How much charge puts SN²²⁺'s 2pπ level at −50?

An electron in ℝ³ has H = −½Δ − λ(16/r_A + 7/r_B) in atomic units, with A and B fixed 0.5 apart. 2pπ is the lowest level with axial angular momentum 1. We enclose the coupling λ at which its energy is −50.

Bounds are rounded outwards (lower ones down, upper ones up), and the denominator ⟨P·WP⟩ is rounded down. Gaps come from the printed bounds.

Put ξ = (r_A+r_B)/0.5, η = (r_B−r_A)/0.5 and ψ = (x+iy)e^(−2.5ξ)P(ξ,η), with AB along z. Times 2r_Ar_B, the equation becomes LP = λWP, with W = 11.5ξ + 4.5η ≥ 7 and
LP = −(ξ²−1)(P_ξξ − 5P_ξ) − 4ξ(P_ξ − 2.5P) − (1−η²)(P_ηη − 6.25P) + 4ηP_η.
L is symmetric for the weight [(ξ²−1)(1−η²)]e^(−5ξ), under which ξ and η are independent, with ⟨ξ⟩ = 43/30, ⟨ξ²⟩ = 161/75, ⟨ξ³⟩ = 169/50, ⟨ξ⁴⟩ = 2111/375, ⟨η²⟩ = 1/5, ⟨η⁴⟩ = 3/35, ⟨η⁶⟩ = 1/21, ⟨η⁸⟩ = 1/33, ⟨η¹⁰⟩ = 3/143 and ⟨η¹²⟩ = 1/65.

λ is the lowest eigenvalue of this problem, and Temple's bound needs a floor ρ under the second. The values of 1/λ are the eigenvalues of the attraction relative to −½Δ + 50. For one charge Z they are (1/10)Z times 1/2 (once), 1/3, 1/4, …, from hydrogen's levels at m = 1. By Weyl's inequality, the sum's second is at most A's second plus B's first. So 1/λ₂ ≤ (8/5)(1/3) + (7/10)(1/2), and ρ = 60/53 will do. Adding the two top ones already gives λ ≥ 20/23.

L acts as
L(1) = 6.25 + 10ξ − 6.25η²,
L(η) = 10.25η + 10ξη − 6.25η³,
L(η²) = −2 + 16.25η² + 10ξη² − 6.25η⁴,
L(η³) = −6η + 24.25η³ + 10ξη³ − 6.25η⁵,
L(ξη⁴) = −12ξη² − 5η⁴ + 30.25ξη⁴ + 15ξ²η⁴ − 6.25ξη⁶,
so P = 2 + 3η + 3η² + 2η³ + ξη⁴ has LP = 6.5 + 20ξ + 18.75η + 30ξη + 36.25η² + 18ξη² + 29.75η³ + 20ξη³ − 23.75η⁴ + 30.25ξη⁴ − 12.5η⁵ + 15ξ²η⁴ − 6.25ξη⁶ and WP = 23ξ + 9η + 34.5ξη + 13.5η² + 34.5ξη² + 13.5η³ + 23ξη³ + 9η⁴ + 11.5ξ²η⁴ + 4.5ξη⁵.
Then ⟨P·LP⟩/⟨P·WP⟩ ≈ 223.485/210.692, the mean, is between 1.0607 and 1.0608, so λ ≤ 1.0608. The residual f = LP − 1.06WP is
6.5 − 4.38ξ + 9.21η − 6.57ξη + 21.94η² − 18.57ξη² + 15.44η³ − 4.38ξη³ − 33.29η⁴ + 30.25ξη⁴ − 12.5η⁵ + 2.81ξ²η⁴ − 4.77ξη⁵ − 6.25ξη⁶.
Averaged over η, f² is about 100.79 − 147.16ξ + 57.644ξ² − 2.6648ξ³ + 0.23928ξ⁴, and its exact coefficients give ⟨f²⟩ ≤ 5.96. The variance is at most ⟨f²/W⟩/⟨P·WP⟩, and W ≥ 7 puts that under 5.96/(7×210.692) ≤ 0.00405. Temple's bound, mean − variance/(ρ − mean), is λ ≥ 1.0607 − 0.00405/(60/53 − 1.0608) ≥ 1.003.

Goerisch's device recovers what W ≥ 7 wastes: for any polynomial w, ⟨f²/W⟩ ≤ 2⟨fw⟩ − ⟨Ww²⟩ + ⟨(f−Ww)²⟩/7. From 0.852 at w = 0, the best w of degrees (0,1) in ξ and η gives 0.810 (λ ≥ 1.0067), (1,2) gives 0.470 (λ ≥ 1.0294), (1,4) gives 0.369 (λ ≥ 1.0361), (2,6) gives 0.318 (λ ≥ 1.0395) and (4,8) gives 0.316 (λ ≥ 1.0396).

At w = 0, dropping any term but the 2 from 2 + 3η + 3η² + 2η³ + ξη⁴ leaves only λ ≤ 1.13 without 3η, [0.27, 1.09] without 3η², [0.70, 1.08] without 2η³ and [0.968, 1.063] without ξη⁴.

Lehmann's method maximizes Temple's bound over all P of given degrees in ξ and η, still with ρ = 60/53. The small w has the same degrees as P, and the large w, which the gap refers to, one more in ξ and two more in η. Each row raises whichever degree turns out to help more.
degrees | λ ≥ (small w) | λ ≥ (large w) | λ ≤ | gap/λ | time
(0,0) | none | none | 1.173 | – | 1 ms
(0,1) | none | 0.518 | 1.097 | 55% | 2 ms
(0,2) | 0.857 | 0.968 | 1.067 | 9.4% | 3 ms
(0,3) | 0.989 | 1.030 | 1.062 | 3.0% | 4 ms
(1,3) | 1.036 | 1.047 | 1.060 | 1.2% | 10 ms
(1,4) | 1.0557 | 1.0573 | 1.0587 | 0.13% | 20 ms
(1,5) | 1.05788 | 1.05832 | 1.05864 | 0.030% | 20 ms
(2,5) | 1.058450 | 1.058543 | 1.058624 | 0.0077% | 50 ms
(2,6) | 1.058589 | 1.058608 | 1.058622 | 0.0013% | 70 ms

By scaling, charges 16 and 7 at the distance 0.5λ have the energy (−50)/λ². By the virial theorem, distance times energy falls as they part, so SN²²⁺ at 0.5 has 2pπ above (−50)/1.058608 ≥ −47.24.